Bounds on the charge dispersion of a superconducting island with Josephson energy −15 cos φ + cos 6φ

A superconducting island has H = 4(n − g)² + V in units of its charging energy e²/2C, with V = −15 cos φ + cos 6φ. The phase φ has period 2π, and n = −i d/dφ counts Cooper pairs, with no cut-off. The offset charge is g. V has local minima of −14.6 at φ ≈ ±0.351; a local maximum of −14.0 at φ = 0; a local maximum of 16.0 at φ = π. Bound the charge dispersion, Δ, which is the ground energy at g = ½ minus that at g = 0.

Bounds, including derived ones, are rounded outwards (lower ones down, upper ones up). The relative width of Δ's interval comes from the printed numbers.

Gauging g away makes ψ periodic at g = 0 and antiperiodic at g = ½. Let E₀ be the lowest periodic level, and E₊ and E₋ the lowest even and odd antiperiodic ones, so that Δ = min(E₊, E₋) − E₀. In z = cos φ, V = 32z⁶ − 48z⁴ + 18z² − 15z − 1. Each of these states has the sign of a known function G, so μₜ = ∫zᵗ Gψ dφ are moments of a positive measure (Handy and Bessis). Write (H − E)Gh = GR, with primes for d/dz. Then ∫GRψ = 0 for h = zᵗ is their recursion, and their Hankel minors are nonnegative.
For E₀, with G = 1 and μ₀ = 1:
  R = (4z² − 4)h″ + 4zh′ + (32z⁶ − 48z⁴ + 18z² − 15z − 1 − E)h
  32μₜ₊₆ − 48μₜ₊₄ + 18μₜ₊₂ − 15μₜ₊₁ + [(2t + 1)(2t − 1) − E]μₜ − 4t(t − 1)μₜ₋₂ = 0
  μ₆ = (1 + E + 15μ₁ − 18μ₂ + 48μ₄)/32
  μ₇ = (−3μ₁ + Eμ₁ + 15μ₂ − 18μ₃ + 48μ₅)/32
  μ₈ = (19 + 3E + 45μ₁ − 84μ₂ + 2Eμ₂ + 30μ₃ + 108μ₄)/64
  μ₄μ₆ − μ₅² = (μ₄ + Eμ₄ + 15μ₁μ₄ − 18μ₂μ₄ + 48μ₄² − 32μ₅²)/32 ≥ 0
For E₊, with G = cos(φ/2) and μ₀ = 1:
  R = (4z² − 4)h″ + (8z − 4)h′ + (32z⁶ − 48z⁴ + 18z² − 15z − E)h
  32μₜ₊₆ − 48μₜ₊₄ + 18μₜ₊₂ − 15μₜ₊₁ + [4t(t + 1) − E]μₜ − 4tμₜ₋₁ − 4t(t − 1)μₜ₋₂ = 0
  μ₆ = (E + 15μ₁ − 18μ₂ + 48μ₄)/32
  μ₇ = (4 − 8μ₁ + Eμ₁ + 15μ₂ − 18μ₃ + 48μ₅)/32
  μ₈ = (16 + 3E + 61μ₁ − 102μ₂ + 2Eμ₂ + 30μ₃ + 108μ₄)/64
  μ₄μ₆ − μ₅² = (Eμ₄ + 15μ₁μ₄ − 18μ₂μ₄ + 48μ₄² − 32μ₅²)/32 ≥ 0
For E₋, with G = sin(φ/2) and μ₀ = 1:
  R = (4z² − 4)h″ + (8z + 4)h′ + (32z⁶ − 48z⁴ + 18z² − 15z − E)h
  32μₜ₊₆ − 48μₜ₊₄ + 18μₜ₊₂ − 15μₜ₊₁ + [4t(t + 1) − E]μₜ + 4tμₜ₋₁ − 4t(t − 1)μₜ₋₂ = 0
  μ₆ = (E + 15μ₁ − 18μ₂ + 48μ₄)/32
  μ₇ = (−4 − 8μ₁ + Eμ₁ + 15μ₂ − 18μ₃ + 48μ₅)/32
  μ₈ = (16 + 3E + 29μ₁ − 102μ₂ + 2Eμ₂ + 30μ₃ + 108μ₄)/64
  μ₄μ₆ − μ₅² = (Eμ₄ + 15μ₁μ₄ − 18μ₂μ₄ + 48μ₄² − 32μ₅²)/32 ≥ 0

An h with R > 0 contradicts this, and so excludes E. For G = 1 and E = −8.4,
  h = z⁴ − 200z³ − 400z² − 700z − 230
  h′ = 4z³ − 600z² − 800z − 700
  h″ = 12z² − 1200z − 800
  R = 32z¹⁰ − 6400z⁹ − 12848z⁸ − 12800z⁷ + 11858z⁶ + 29985z⁵ + 6911.4z⁴ − 15280z³ − 3048z² + 270z + 1498
R is positive for −1 < z < 1. Here h changes sign at z ≈ −0.402. Kept only where h < 0, so that hR < 0, the test function is a trial state of energy below E, so E₀ < −8.4.
For G = cos(φ/2) and E = −11,
  h = z² + z + 1.2
  h′ = 2z + 1
  h″ = 2
  R = 32z⁸ + 32z⁷ − 9.6z⁶ − 48z⁵ − 39.6z⁴ + 3z³ + 41.6z² − 7z + 1.2
R is positive for −1 < z < 1, with minimum 0.35 at z ≈ 0.881. As h > 0 too, the local energy E + R/h exceeds E, and E₊ > −11 (Barta).
The table has the best bounds found as more moments are used, each with an exactly checked h. Diagonalization guides the search for E.

moments up to | E₀ | E₊ | E₋ | Δ | seconds
z⁶ | [−14.6, 16.1] | [−13.7, 17.2] | [−13.7, 17.1] | ≤ 31.7 | 0.1
z⁸ | [−11.0, −7.7] | [−10.9, −8.5] | [−2.5, 1.9] | ≤ 2.5 | 0.1
z¹⁰ | [−10.8, −8.8] | [−10.7, −8.9] | [−0.8, 1.0] | ≤ 1.9 | 0.1
z¹² | [−10.08, −9.48] | [−9.96, −9.64] | [−0.41, 0.7] | ≤ 0.44 | 0.2
z¹⁶ | [−9.7927, −9.7861] | [−9.7901, −9.7848] | [−0.0055, −0.0012] | ≤ 0.0079 | 0.3
z²⁰ | [−9.789437, −9.789407] | [−9.7875732, −9.7875652] | [−0.003300, −0.003225] | [0.0018338, 0.0018718] | 0.5
z²⁴ | [−9.78942228, −9.78942135] | [−9.78756955, −9.78756915] | [−0.0032602, −0.0032588] | [0.00185180, 0.00185313] | 0.7

The last interval for Δ has a width of 7.2×10⁻⁴ times its midpoint. At g = ½ the ground state is even about φ = 0 in this gauge, and the first excitation energy lies in [9.78430895, 9.78431075].

The same method gives Δ as the capacitance is scaled, with V and the unit of energy kept. The factor 3 was not tried, as diagonalization gives too small a Δ there.

factor | Δ
0.5 | [0.0521454, 0.0521549]
1 | [0.00185180, 0.00185313]
2 | [0.000017233, 0.000017254]